An infinite doubly bridged ribbon of SrH₂, with a cell of 6.5 bohr and model ions

The chain runs along x with period a = 6.5 bohr, and each cell holds Sr at (0, 0, 0) and H at ±(1/2, 3.15, 0), given as (x/a, y, z) with y and z in bohr. The atoms are clamped model ions, with Z = 2, r_c = 1.95 for Sr, and Z = 1, r_c = 0 for H (a bare nucleus). They repel as point charges, and attract an electron by −Z[erf(2r/r_c + 2) + erf(2r/r_c − 2)]/2r. Electrons, N = 4 per cell, move in all of three-dimensional space with kinetic energy p²/2 and repulsion 1/r (atomic units). Bound the ground-state energy per cell, e, in the limit of long periodic supercells.

Bounds are rounded outwards (lower ones down, upper ones up). Gaps and percentages come from the printed numbers.

From below. Replace the repulsion by erf(r/s)/r with s = 2.6, which is smaller and has a positive Fourier transform. Its energy then lies above its tangent at any reference charge (Onsager). Neutralize each ion by Gaussian clouds ∝ exp(−r²/w²), with the charges Sr 2 (w = 3.5); H 0.8 (w = 0.56) + 0.2 (w = 0.97). The electrons become independent, and a cloud of charge q adds q erf(r/√(w² + s²))/r to its ion's potential, which makes it short-ranged:

r | 0.8 | 2 | 3 | 5 | 7
Sr | 0.39 | −0.045 | −0.18 | −0.042 | −0.0066
H | −0.84 | −0.15 | −0.038 | −0.0017 | ≈ 0

The constants per cell are −N/(s√π) = −0.8680 for the electrons' self-energy, −0.8122 for the clouds', and 0.3224 from the leftover repulsions Σqq′ erfc(d/√(w² + w′² + s²))/d between sites at distance d. They come from these pairs, at unrounded d:

pair | d | number per cell | energy
Sr–H | 4.526 | 4 | 0.2592
H–H | 6.300 | 1 | 0.0002
Sr–Sr | 6.500 | 1 | 0.0616
H–H | 6.500 | 2 | 0.0003
others | – | – | 0.0011

Neumann walls can only lower the levels, so cut space at a centred tube of cross-section 18 × 11. Outside it the potential exceeds −0.035, so nothing there lies below the Fermi level, −0.241. Each screened ion's potential is negative from the walls on, so adding its mirror images lowers the potential inside and makes it periodic. Those bands are certified with 4470 cosine and plane waves, where a Schur complement for the others costs 0.056, and on 33 k-points, where concavity in k costs 0.00043. With both allowances they sum to at least −1.0806, and the occupied ones, with all but the farthest waves' part of that complement, are:

band | parity | near k = 0 | sampled range | electrons | energy
1 | even in y, even in z | −0.292 | −0.292 to −0.267 | 2 | −0.5598
2 | odd in y, even in z | −0.264 | −0.264 to −0.241 | 2 | −0.5060
The energies total −1.0658. Concavity, the farthest waves and rounding take off another 0.0148.

From above. Take Bloch orbitals that vanish on the walls (3974 waves, periodic parts frozen around each of 11 k-points). Confining the electric field to the tube can only raise its energy (Thomson), which bounds the electrostatics by an Ewald sum over mirror images, whose cores only repel. The freezing damps exchange at separation r by no more than a factor 1 − (r/39)², and what lies beyond is negative and dropped.

trial state | kinetic | ions and Hartree ≤ | exchange ≤ | e ≤ | time
unpolarized | 1.2222 | −1.9848 | −0.9456 | −1.708 | 13 s

The lower bound depends on the clouds as follows, each with its own s. The sums list the three constants in the order above, and gaps are relative to the trial state's exchange energy.

clouds | s | constants + bands | e ≥ | gap to −1.708, over 0.9456 | time
points (w = 0) | 3.4 | −0.6638 − 0.9956 + 0.1134 − 1.0642 | −2.611 | 95% | 28 s
Sr 2 (w = 3.5); H 1 (w = 0.74) | 2.6 | −0.8680 − 0.8062 + 0.3246 − 1.0900 | −2.440 | 77% | 28 s
Sr 2 (w = 3.5); H 0.8 (w = 0.56) + 0.2 (w = 0.97) | 2.6 | −0.8680 − 0.8122 + 0.3224 − 1.0806 | −2.439 | 77% | 31 s

At fixed clouds, s trades two losses, measured here in the best trial state: the dropped repulsion erfc(r/s)/r, mirror images included, and the energy of the density's fluctuations about its mean.

s | dropped repulsion | fluctuations | constants + bands | e ≥
1.2 | 0.121 | 1.05 | −1.8806 − 1.1901 + 0.2005 − 0.1781 | −3.049
1.8 | 0.221 | 0.521 | −1.2538 − 0.9860 + 0.2424 − 0.5449 | −2.543
2.6 | 0.358 | 0.249 | −0.8680 − 0.8122 + 0.3224 − 1.0806 | −2.439
3.2 | 0.464 | 0.157 | −0.7052 − 0.7214 + 0.3991 − 1.4474 | −2.475
3.9 | 0.594 | 0.0989 | −0.5787 − 0.6395 + 0.5048 − 1.8537 | −2.568

The walls can also be moved in. The spreads are the electrons' uncertified rms y and z.

tube | potential outside ≥ | e ≥ (Neumann) | spread | e ≤ (Dirichlet) | spread
14 × 7 | −0.22 | −2.530 | 3.10, 1.20 | −1.612 | 2.98, 1.05
16 × 9 | −0.087 | −2.453 | 3.11, 1.14 | −1.688 | 3.03, 1.22
18 × 11 | −0.035 | −2.439 | 3.11, 1.10 | −1.708 | 3.05, 1.31

So −2.439 ≤ e ≤ −1.708, a gap of 0.183 per electron. Per cell it is 77% of the trial exchange energy and 43% of the upper bound's size. Narrowing the tube to 14 × 7 costs 0.091 below and 0.096 above. At s = 2.6 the two losses make up 49.0% and 34.1% of the gap, and the band sum's allowances 7.7%, which leaves 9.2% for the rest.